A particle in a polyiamond of 23 triangles

▲A ·· ·· ·· ▲B ▼C ·· ··
▼D ▲E ▼F ▲G ▼H ·· ·· ··
▲I ▼J ▲K ▼L ▲M ·· ▲N ▼O
▼P ·· ▼Q ▲R ▼S ▲T ▼U ▲V
·· ·· ·· ▼W ·· ·· ·· ··

These equilateral triangles of side 1 are joined along their common edges. Bound the lowest eigenvalue λ₁ of the continuum −∇² with hard walls. How much must be known about the higher levels?

Bounds are rounded outwards (lower ones down, upper ones up), and the tabulated levels μ are rounded down and Ritz values up. Gaps come from the printed bounds.

The area is 23√3/4, so Faber–Krahn gives λ₁ ≥ 1.824. Along the three lattice directions, chord lengths ℓ are at most (4, 4, 3) in K and Q; (4, 3, 3) in E, G, J and L; (3, 3, 3) in F. Each chord costs at least π²/ℓ², |∇ψ|² is 2/3 of the three squared derivatives' sum, and no triangle, listed or not, has a smaller Σ1/ℓ² than the first, so λ₁ ≥ (2π²/3)(1/16 + 1/16 + 1/9) ≥ 1.553.

Crouzeix–Raviart functions are linear on each triangle and match only at edge midpoints. Their lowest level μ obeys μu = 16u − 4s, where s sums u over the other edges of an edge's two triangles. By Collatz–Wielandt, the largest s/u for any positive u on the 24 inner edges bounds μ from below:

edge | u | s | s/u ≤
AD | 14 | 45 | 3.215
BC | 6 | 17 | 2.834
BH | 17 | 6 + 49 = 55 | 3.236
DE | 45 | 14 + 55 + 77 = 146 | 3.245
EF | 55 | 45 + 77 + 58 = 180 | 3.273
EJ | 77 | 45 + 55 + 58 + 94 = 252 | 3.273
FG | 58 | 55 + 49 + 85 = 189 | 3.259
GH | 49 | 17 + 58 + 85 = 160 | 3.266
GL | 85 | 58 + 49 + 99 + 71 = 277 | 3.259
IJ | 58 | 77 + 18 + 94 = 189 | 3.259
IP | 18 | 58 | 3.223
JK | 94 | 77 + 58 + 99 + 73 = 307 | 3.266
KL | 99 | 85 + 94 + 73 + 71 = 323 | 3.263
KQ | 73 | 94 + 99 + 46 = 239 | 3.274
LM | 71 | 85 + 99 + 47 = 231 | 3.254
MS | 47 | 71 + 48 + 34 = 153 | 3.256
NO | 3 | 9 | 3.000
NU | 9 | 3 + 16 + 8 = 27 | 3.000
QR | 46 | 73 + 48 + 29 = 150 | 3.261
RS | 48 | 47 + 46 + 29 + 34 = 156 | 3.250
RW | 29 | 46 + 48 = 94 | 3.242
ST | 34 | 47 + 48 + 16 = 111 | 3.265
TU | 16 | 9 + 34 + 8 = 51 | 3.188
UV | 8 | 9 + 16 = 25 | 3.125

So μ ≥ 16 − 4×239/73 = 212/73, from KQ. Liu's bound 1/λ₁ ≤ 1/μ + (0.1893h)² allows for what such functions miss on triangles of side h. With h = 1 it gives λ₁ ≥ 2.630. From above, take a continuous piecewise linear ψ with these values on the lattice with h = 1/2, where dots lie on the wall:

     ·               ·   ·   ·
   ·   ·           ·   0   ·
 ·   1   ·   ·   ·   1   ·
   ·   5   9  10   6   ·
     ·  11  17  14   ·       ·   ·   ·
   ·   6  14  19  13   ·   ·   0   ·
 ·   1   ·  13  16   9   ·   0   ·
   ·   ·   ·   9   9   4   1   0   ·
     ·       ·   4   ·   ·   ·   ·   ·
               ·   ·
                 ·

With Σψ² = 2314 and Σψψ′ = 5289 over neighbouring pairs, λ₁ ≤ 32(6942 − 5289)/(6942 + 5289) ≤ 4.325. On finer meshes, the same two methods give:

h | edges | μ | lower | upper | gap/upper | time
1/2 | 117 | 3.4786 | 3.373 | 4.315 | 22% | 10 ms
1/4 | 510 | 3.6795 | 3.649 | 3.960 | 7.9% | 20 ms
1/8 | 2124 | 3.753 | 3.745 | 3.854 | 2.8% | 50 ms
1/16 | 8664 | 3.78108 | 3.779 | 3.819 | 1.0% | 0.4 s (also bounding λ₂ to λ₅)

The finest mesh also proves λ₂ ≥ ρ = 6.81. For a normalized trial state u of energy Λ < ρ and a field σ with div σ = −Λu, let η² = ∫|σ − ∇u|². Lehmann–Goerisch gives 1/λ₁ ≤ 1/Λ + ρη²/(Λ²(ρ − Λ)).

degree | triangles | η² | lower | upper Λ | gap/upper | time
2 | 92 | 0.067 | 3.69 | 3.847 | 4.1% | 10 ms
4 | 92 | 0.0155 | 3.773 | 3.8082 | 0.92% | 20 ms
2 | 244, graded | 0.0113 | 3.783 | 3.809 | 0.68% | 20 ms
4 | 396, graded | 7.7×10⁻⁵ | 3.79833 | 3.79851 | 0.0047% | 70 ms

Keep degree 4 without grading, whose lowest Ritz values are 3.809, 6.860, 10.42 and 10.68. With n states, ρ must bound level n + 1 and exceed the n-th of these.

n | source of ρ | ρ | λ₁ ≥ | gap/3.809
1 | two equal discs (Krahn–Szegő) | 3.64 | no bound | –
1 | h = 1/2 | 5.89 | 3.764 | 1.2%
1 | h = 1/4 | 6.54 | 3.771 | 1.0%
1 | h = 1/16 | 6.81 | 3.773 | 0.95%
2 | h = 1/16 | 10.3 | 3.783 | 0.68%
4 | h = 1/16 | 12.4 | 3.785 | 0.63%